Temple and Lehmann bounds for a Cornell potential with a softened coupling for bottom–charm mesons in the p wave

In the continuum in three dimensions, H = −0.4∇² + V(r), in GeV and GeV⁻¹, for a reduced mass of 1.25, with V(r) = −0.6(1 − e^(−r))/r + 0.16r. Bound the lowest level E with ℓ = 1, using N-term polynomials in r times r² e^(−0.9r) or in r² times r² e^(−0.15r²) as reduced radial functions. Errors are relative to the kinetic energy.

Bounds are rounded outwards (lower ones down, upper ones up), and Temple's parameter ρ is rounded down. Errors and the gap come from the printed numbers.

Temple's bound, E ≥ ⟨H⟩ − σ²/(ρ − ⟨H⟩) with σ² = ⟨H²⟩ − ⟨H⟩², follows from (H − E)(H − ρ) ≥ 0. It needs a ρ above ⟨H⟩ and no higher than the rest of this sector's spectrum. Interval arithmetic shows V + 0.8/r² ≥ 1.3356 + 0.021170484/sinh²(0.19r) − 1.414514964 sech²(0.19r). That Pöschl–Teller potential, a constant plus 0.4[α²s(s − 1)/sinh²(αr) − α²b(b + 1) sech²(αr)] with α = 0.19, s = 1.81 and b = 9.41, adds 0.4[−α²(b − s − 2n)²] to that constant for n nodes. It therefore has its second level at 1.3356 + 0.4[−(0.19·5.6)²] ≈ 0.8828, so take ρ = 0.88. For reference, node counting gives 0.51959878 < E < 0.51959880, with a kinetic energy near 0.300. The tables give the N-term Ritz upper bound, that state's variance and Temple bound, and Lehmann's lower bound. Brackets give errors from the middle of the node count's interval.

For u = r² e^(−0.9r), Hu/u = 0.84/r − 0.324 + 0.16r + 0.6e^(−r)/r. ⟨1/r⟩ = 9/20 = 0.45, ⟨r⟩ = 25/9 ≈ 2.777778 and ⟨e^(−r)/r⟩ = 59049/768320 ≈ 0.07685470, so ⟨H⟩ ≈ 0.544557. The square is 0.7056/r² − 0.54432/r + 0.373776 − 0.10368r + 0.0256r² + 1.008e^(−r)/r² − 0.3888e^(−r)/r + 0.192e^(−r) + 0.36e^(−2r)/r², so ⟨H²⟩ ≈ 0.190512 − 0.244944 + 0.373776 − 0.288000 + 0.237037 + 0.072305 − 0.029881 + 0.021080 + 0.010331 ≈ 0.342216 and σ² ≈ 0.04567. Temple subtracts 0.04567/0.3354 ≈ 0.1362.
With u normalized and ru added, the matrices of 1, H and H² are S ≈ [[1, 2.77778], [2.77778, 9.25926]], H ≈ [[0.544557, 1.48736], [1.48736, 5.61228]] and G ≈ [[0.342216, 0.791478], [0.791478, 3.7138]]. From the unrounded entries, Ritz's equation is λ² − 1.54962λ + 0.546899 ≈ 0. Lehmann's bound, the best Temple bound in the span, is the root below ρ of det(G − ρH − λ(H − ρS)), here λ² − 3.54949λ + 1.52767 ≈ 0.
N | Ritz | its σ² | its Temple bound | Lehmann
1 | 0.545 (8.5%) | 0.0457 | 0.408 (37%) | 0.408 (37%)
2 | 0.544 (8.1%) | 0.0372 | 0.433 (29%) | 0.501 (6.2%)
3 | 0.52311 (1.2%) | 0.00343 | 0.5134 (2.1%) | 0.5174 (0.73%)
4 | 0.52016 (0.19%) | 0.00275 | 0.5125 (2.4%) | 0.5175 (0.70%)
6 | 0.519695 (0.032%) | 0.000231 | 0.51905 (0.18%) | 0.51942 (0.060%)
8 | 0.5196054 (0.0022%) | 0.0000540 | 0.51945 (0.050%) | 0.519552 (0.016%)
At N = 8 (0.1 s), the Ritz state's innermost 1% of probability carries 79% of σ², and its outermost 1% carries 6%. The node count's ρ = 0.896 would take Lehmann's bound to 0.519582 (0.0056%).

For u = r² e^(−0.15r²), Hu/u = −0.6/r + 0.6 + 0.16r − 0.036r² + 0.6e^(−r)/r. ⟨1/r⟩ = 2√30/(15√π) ≈ 0.4120258, ⟨r⟩ = 8√30/(9√π) ≈ 2.746839, ⟨r²⟩ = 25/3 ≈ 8.333333 and ⟨e^(−r)/r⟩ ≈ 0.05131312, so ⟨H⟩ ≈ 0.5230666. The square is 0.36/r² − 0.72/r + 0.168 + 0.2352r − 0.0176r² − 0.01152r³ + 0.001296r⁴ − 0.72e^(−r)/r² + 0.72e^(−r)/r + 0.192e^(−r) − 0.0432r e^(−r) + 0.36e^(−2r)/r², so ⟨H²⟩ ≈ 0.072000000 − 0.296658587 + 0.168000000 + 0.646056479 − 0.146666667 − 0.316435826 + 0.126000000 − 0.025474808 + 0.036945446 + 0.017546213 − 0.008198348 + 0.003670722 ≈ 0.27678462 and σ² ≈ 0.0031860. Temple subtracts 0.0031860/0.35693 ≈ 0.008926.
Adding r²u gives S ≈ [[1, 8.33333], [8.33333, 97.2222]], H ≈ [[0.523067, 4.3607], [4.3607, 61.9783]] and G ≈ [[0.276785, 2.31515], [2.31515, 43.2992]]. From the unrounded entries, Ritz's equation is λ² − 1.44553λ + 0.482508 ≈ 0. Lehmann's is λ² − 1.68880λ + 0.604026 ≈ 0.
N | Ritz | its σ² | its Temple bound | Lehmann
1 | 0.5231 (1.2%) | 0.00319 | 0.5141 (1.8%) | 0.5141 (1.8%)
2 | 0.5231 (1.2%) | 0.00318 | 0.5141 (1.8%) | 0.5142 (1.8%)
3 | 0.51998 (0.13%) | 0.000693 | 0.5180 (0.53%) | 0.5184 (0.40%)
4 | 0.519834 (0.078%) | 0.000482 | 0.5184 (0.40%) | 0.5185 (0.37%)
6 | 0.519641 (0.014%) | 0.000136 | 0.51926 (0.11%) | 0.51928 (0.11%)
8 | 0.519611 (0.0041%) | 0.0000532 | 0.51946 (0.046%) | 0.51946 (0.046%)
At N = 8 (2.7 s), the Ritz state's innermost 1% of probability carries 50% of σ², and its outermost 1% carries 9%.

With ρ = 0.88, the tables give at best 0.519552 ≤ E ≤ 0.5196054, a gap of 0.018%.